Two-dimensional CH⁶⁺ at a bond length of 0.15: a moment bootstrap for the energy, and which identities to add

An electron moves in the xz plane around two fixed nuclei on the z axis: A, of charge 6, at z = −0.075, and B, of charge 1, at z = 0.075. Its distances are a from A and b from B. E is the ground-state energy. In atomic units, without the constant Coulomb energy between A and B,
  H = −∇²/2 + V, with V = −6/a − 1/b.
A large variational calculation gives E ≈ −79.6038 (computed), and the continuum starts at 0. The task is to prove a lower bound without a basis set.

Use the elliptic coordinates λ = 20(a + b)/3 and μ = 20(a − b)/3, and let p = λ² − μ², so that λ ≥ 1, −1 ≤ μ ≤ 1 and V = 200μ/(3p) − 280λ/(3p). The lowest state is unique and has no nodes, so it is a function of λ and μ. With Δ = ∇²,
  |∇λ|² = 1600(λ² − 1)/(9p), |∇μ|² = 1600(1 − μ²)/(9p), ∇λ·∇μ = 0, Δλ = 1600λ/(9p), Δμ = −1600μ/(9p).

Let ψ be the lowest state, ⟨X⟩ the mean of X with weight |ψ|², and g = ∇ ln ψ. For any function f, ⟨f(H − E)⟩ = 0, which after integrating by parts reads
  ⟨f|g|²/2 + f(V − E) − Δf/4⟩ = 0.
For any vector field Y, integrating by parts gives
  ⟨Y·g + div Y/2⟩ = 0,
where div(h∇v) = ∇h·∇v + hΔv. Here Y and ∇f must stay bounded near the charges, have no jumps, and grow at most like a power, so that no boundary term is left. The bootstrap keeps a few of these identities, forgets that they come from a wave function, and allows any probability distribution of the configuration and of g that satisfies them. The bound is the lowest energy of any allowed distribution. An identity that this distribution already satisfies can't improve it alone. One that it violates may not either, if other distributions tie with it. To prove a bound, add the identities with multipliers, so that f and Y become sums. Completing the square in g gives
  ⟨f(V − E) − Δf/4 + div Y/2 − |Y|²/(2f)⟩ ≤ 0, provided that f ≥ 0.
So if the function in these brackets is nowhere negative with E₀ in place of E, then (E − E₀)⟨f⟩ ≥ 0, and E ≥ E₀. “Proved” means that this was verified rigorously for all configurations by Bernstein subdivision. Proved bounds are rounded down, and the gaps and their percentages come from the bounds and E as printed. Limits are for ε → 0⁺, and a vanishing probability can still add to a mean that is large there. The distributions are rounded, so they meet even the kept identities only to within about 3% of their terms.

Each round scans a list of 28 simple identities for single additions, taking each f with its matching Y. It also looks for groups, by adding all the identities up to some degree and, if they gain, dropping the least useful in turn. It sets aside additions that gain too little, are numerically doubtful, or would bring more than 6 new identities or 17 in all. Of the rest it keeps the one with the largest estimate of ln(old gap/new gap)/(n + 1), even if another has a better bound. Here n is the number of identities added, and the gap is to the computed E. Any other additions shown are picked afterwards, and only if their bounds are worse and don't nearly tie. The tests on the distributions also come afterwards, and play no part in the choice.

Start with (1) and (2):
  (1) f = 1: ⟨|g|²⟩/2 + 200⟨μ/p⟩/3 − 280⟨λ/p⟩/3 − E = 0.
  (2) Y = ∇λ: ⟨∇λ·g⟩ + 800⟨λ/p⟩/9 = 0.
With f = 1 and Y = 1.8∇λ, E ≥ −290 is proved, which leaves a gap of 210 to the computed E.
The allowed distribution with the lowest energy is about this one (computed), which no wave function has:
  probability 1 at λ = 1/ε + 1, μ = 0 (far away, in the midplane), with g = −1.8∇λ
  probability 7.2ε at λ = 1, μ = ε − 1 (at A), with g = −1.8∇λ

Round 1. Some of the candidate identities, tested on this distribution with E = −290:
  (3) Y = ∇μ: ⟨∇μ·g⟩ − 800⟨μ/p⟩/9 = 0.
    Here the left side is 0 + 320 ≈ 320.
  (4) Y = μ∇μ: ⟨μ∇μ·g⟩ + 800⟨1/p⟩/9 − 1600⟨μ²/p⟩/9 = 0.
    Here the left side is 0 + 320 − 640 ≈ −320.
  (5) Y = λ∇μ: ⟨λ∇μ·g⟩ − 800⟨λμ/p⟩/9 = 0.
    Here the left side is 0 + 320 ≈ 320.
  (6) Y = λμ∇μ: ⟨λμ∇μ·g⟩ + 800⟨λ/p⟩/9 − 1600⟨λμ²/p⟩/9 = 0.
    Here the left side is 0 + 320 − 640 ≈ −320.
Adding identities to those kept so far would give (computed):
  (3): E ≥ −98
  (4): E ≥ −111
  (3) and (4): E ≥ −83
  (5): E ≥ −148
  (6): E ≥ −120
Keep (3) and (4). With f = 1 and Y = 0.94∇λ + (0.758 − 0.12μ)∇μ, E ≥ −82.6 is proved, which leaves a gap of 3.0.
The allowed distribution with the lowest energy is about this one (computed), which no wave function has:
  probability 0.88 at λ = 1.3, μ = −0.8 (0.038 from A), with g = −0.94∇λ − 0.854∇μ
  probability 0.12 at λ = 1.31, μ = 1 (on the axis, 0.023 from B), with g = −0.94∇λ − 0.638∇μ

Round 2. Some of the candidate identities, tested on this distribution with E = −82.6:
  (7) f = λ: ⟨λ|g|²⟩/2 − 400⟨λ/p⟩/9 − 280⟨λ²/p⟩/3 + 200⟨λμ/p⟩/3 − E⟨λ⟩ = 0.
    Here the left side is 97 − 58 − 159 − 43 + 107 ≈ −56.
  (8) Y = λ∇λ: ⟨λ∇λ·g⟩ + 1600⟨λ²/p⟩/9 − 800⟨1/p⟩/9 = 0.
    Here the left side is −152 + 303 − 89 ≈ 62.
  (9) Y = μ²∇μ: ⟨μ²∇μ·g⟩ + 1600⟨μ/p⟩/9 − 800⟨μ³/p⟩/3 = 0.
    Here the left side is −29.3 − 89.4 + 69.7 ≈ −49.0.
  (10) f = μ: ⟨μ|g|²⟩/2 + 400⟨μ/p⟩/9 − 280⟨λμ/p⟩/3 + 200⟨μ²/p⟩/3 − E⟨μ⟩ = 0.
    Here the left side is −42.6 − 22.4 + 60.9 + 46.9 − 48.2 ≈ −5.4.
  (11) Y = μ∇λ: ⟨μ∇λ·g⟩ + 800⟨λμ/p⟩/9 = 0.
    Here the left side is 57.3 − 58.0 ≈ −0.7.
Adding identities to those kept so far would give (computed):
  (7) and (8): no gain (meaning under about 1% of what is left to gain)
  (9): E ≥ −80.53
  (10) and (11): E ≥ −81.34
  (11): no gain
Keep (9). With f = 1 and Y = 0.927∇λ + (0.798 − 0.128μ − 0.048μ²)∇μ, E ≥ −80.55 is proved, which leaves a gap of 0.95.
The allowed distribution with the lowest energy is about this one (computed), which no wave function has:
  probability 0.646 at λ = 1.31, μ = −0.45 (0.065 from A), with g = −0.927∇λ − 0.846∇μ
  probability 0.31 at λ = 1.3, μ = −1 (on the axis, 0.023 from A), with g = −0.927∇λ − 0.878∇μ
  probability 0.044 at λ = 1.3, μ = 1 (on the axis, 0.023 from B), with g = −0.927∇λ − 0.622∇μ

Round 3. Some of the candidate identities, tested on this distribution with E = −80.55:
  (12) f = μ³: ⟨μ³|g|²⟩/2 − 800⟨μ/p⟩/3 + 400⟨μ³/p⟩ − 280⟨λμ³/p⟩/3 + 200⟨μ⁴/p⟩/3 − E⟨μ³⟩ = 0.
    Here the left side is −24 + 154 − 170 + 52 + 35 − 26 ≈ 21.
  (13) Y = μ³∇λ: ⟨μ³∇λ·g⟩ + 800⟨λμ³/p⟩/9 = 0.
    Here the left side is 48.4 − 49.1 ≈ −0.7.
  (5) as above.
    Here the left side is −67.1 + 66.9 ≈ −0.2.
  (10) as above.
    Here the left side is −40.6 − 25.7 + 70.3 + 40.0 − 44.8 ≈ −0.8.
  (11) as above.
    Here the left side is 66.5 − 66.9 ≈ −0.4.
  (7) as above.
    Here the left side is 94 − 54 − 149 − 50 + 105 ≈ −54.
  (8) as above.
    Here the left side is −142 + 284 − 84 ≈ 58.
Adding identities to those kept so far would give (computed):
  (12) and (13): E ≥ −80.20
  (5): no gain
  (10) and (11): E ≥ −80.48
  (7) and (8): no gain
Keep (12) and (13). Leaving one of them out would give, for example (computed):
  (12) alone: E ≥ −80.47
  (13) alone: no gain
With f = 1 + 0.02μ³ and Y = (0.924 + 0.017μ³)∇λ + (0.81 − 0.116μ − 0.033μ²)∇μ, E ≥ −80.22 is proved, which leaves a gap of 0.62.
The allowed distribution with the lowest energy is about this one (computed), which no wave function has:
  probability 0.583 at λ = 1.31, μ = −0.91 (0.030 from A), with g = −0.925∇λ − 0.902∇μ
  probability 0.39 at λ = 1.31, μ = −0.13 (0.089 from A), with g = −0.924∇λ − 0.825∇μ
  probability 0.027 at λ = 1.3, μ = 1 (on the axis, 0.023 from B), with g = −0.923∇λ − 0.648∇μ

Round 4. Some of the candidate identities, tested on this distribution with E = −80.22:
  (10) as above.
    Here the left side is −41.3 − 26.1 + 71.9 + 39.1 − 44.5 ≈ −0.9.
  (11) as above.
    Here the left side is 69.4 − 68.5 ≈ 0.9.
  (14) f = λ²: ⟨λ²|g|²⟩/2 + 800⟨1/p⟩/9 − 1600⟨λ²/p⟩/9 − 280⟨λ³/p⟩/3 + 200⟨λ²μ/p⟩/3 − E⟨λ²⟩ = 0.
    Here the left side is 124 + 82 − 282 − 194 − 67 + 138 ≈ −199.
  (8) as above.
    Here the left side is −142 + 282 − 82 ≈ 58.
  (6) as above.
    Here the left side is 27 + 108 − 137 ≈ −2.
  (7) as above.
    Here the left side is 94 − 54 − 148 − 51 + 105 ≈ −54.
Adding identities to those kept so far would give (computed):
  (10) and (11): E ≥ −80.19
  (8) and (14): E ≥ −79.77
  (11): no gain
  (6): no gain
  (7) and (8): no gain
Keep (8) and (14). Leaving one of them out would give, for example (computed):
  (14) alone: no gain
With f = 1 + 0.002λ² + 0.0183μ³ and Y = (0.9118 + 0.0147λ + 0.018μ³)∇λ + (0.8107 − 0.1152μ − 0.033μ²)∇μ, E ≥ −79.771 is proved, which leaves a gap of 0.17.
The allowed distribution with the lowest energy is about this one (computed), which no wave function has:
  probability 0.471 at λ = 1.24, μ = −0.9 (0.026 from A), with g = −0.926∇λ − 0.897∇μ
  probability 0.27 at λ = 1.07, μ = −0.12 (0.071 from A), with g = −0.925∇λ − 0.822∇μ
  probability 0.16 at λ = 2.96, μ = −1 (on the axis, 0.15 from A), with g = −0.938∇λ − 0.894∇μ
  probability 0.078 at λ = 2.9, μ = 1 (on the axis, 0.14 from B), with g = −0.939∇λ − 0.64∇μ
  probability 0.021 at λ = 1.3, μ = 1 (on the axis, 0.023 from B), with g = −0.929∇λ − 0.648∇μ

Round 5. Some of the candidate identities, tested on this distribution with E = −79.771:
  (7) as above.
    Here the left side is 119 − 53 − 148 − 50 + 128 ≈ −4.
  (11) as above.
    Here the left side is 62.4 − 66.1 ≈ −3.7.
  (15) Y = λ²∇μ: ⟨λ²∇μ·g⟩ − 800⟨λ²μ/p⟩/9 = 0.
    Here the left side is −69.5 + 86.2 ≈ 16.7.
  (16) Y = μ²∇λ: ⟨μ²∇λ·g⟩ + 800⟨λμ²/p⟩/9 = 0.
    Here the left side is −89.7 + 69.8 ≈ −19.9.
  (10) as above.
    Here the left side is −38.6 − 26.3 + 69.4 + 39.3 − 41.3 ≈ 2.5.
Adding identities to those kept so far would give (computed):
  (7): E ≥ −79.742
  (11): E ≥ −79.760
  (15): E ≥ −79.730
  (16): E ≥ −79.734
  (10) and (11): E ≥ −79.754
Keep (15). With f = 1 + 0.0027λ² + 0.0187μ³ and Y = (0.90962 + 0.0175λ + 0.017μ³)∇λ + (0.8078 − 0.1151μ + 0.0026λ² − 0.033μ²)∇μ, E ≥ −79.734 is proved, which leaves a gap of 0.13.
The allowed distribution with the lowest energy is about this one (computed), which no wave function has:
  probability 0.335 at λ = 1.15, μ = −0.9 (0.019 from A), with g = −0.927∇λ − 0.897∇μ
  probability 0.31 at λ = 1.19, μ = −0.13 (0.080 from A), with g = −0.927∇λ − 0.823∇μ
  probability 0.22 at λ = 2.6, μ = −0.966 (0.12 from A), with g = −0.938∇λ − 0.905∇μ
  probability 0.092 at λ = 2.56, μ = −0.07 (0.19 from A), with g = −0.938∇λ − 0.818∇μ
  probability 0.022 at λ = 2.5, μ = 1 (on the axis, 0.11 from B), with g = −0.937∇λ − 0.653∇μ
  probability 0.021 at λ = 1.25, μ = 1 (on the axis, 0.019 from B), with g = −0.927∇λ − 0.649∇μ

Round 6. Some of the candidate identities, tested on this distribution with E = −79.734:
  (10) as above.
    Here the left side is −38.9 − 27.2 + 70.1 + 40.7 − 41.3 ≈ 3.4.
  (11) as above.
    Here the left side is 62.1 − 66.8 ≈ −4.7.
  (17) f = μ²: ⟨μ²|g|²⟩/2 − 800⟨1/p⟩/9 + 1600⟨μ²/p⟩/9 − 280⟨λμ²/p⟩/3 + 200⟨μ³/p⟩/3 − E⟨μ²⟩ = 0.
    Here the left side is 40 − 86 + 108 − 71 − 31 + 42 ≈ 2.
  (16) as above.
    Here the left side is −69.4 + 67.8 ≈ −1.6.
  (7) as above.
    Here the left side is 121 − 54 − 150 − 50 + 131 ≈ −2.
Adding identities to those kept so far would give (computed):
  (10), (11), (16) and (17): E ≥ −79.689
  (11): no gain
  (7): no gain
Keep (10), (11), (16) and (17). Leaving one of them out would give, for example (computed):
  (10), (11) and (16) alone: E ≥ −79.719
  (10), (11) and (17) alone: E ≥ −79.718
With f = 1 − 0.0643μ + 0.0027λ² − 0.058μ² + 0.0098μ³ and Y = (0.909186 + 0.0176λ − 0.06μ − 0.054μ² + 0.009μ³)∇λ + (0.7774 − 0.2211μ + 0.0025λ² − 0.0825μ²)∇μ, E ≥ −79.693 is proved, which leaves a gap of 0.089.
One more round was tried, but did not end in a better proved bound.

With 14 identities, the gap is 0.042% of the first one, and 0.11% of the binding energy.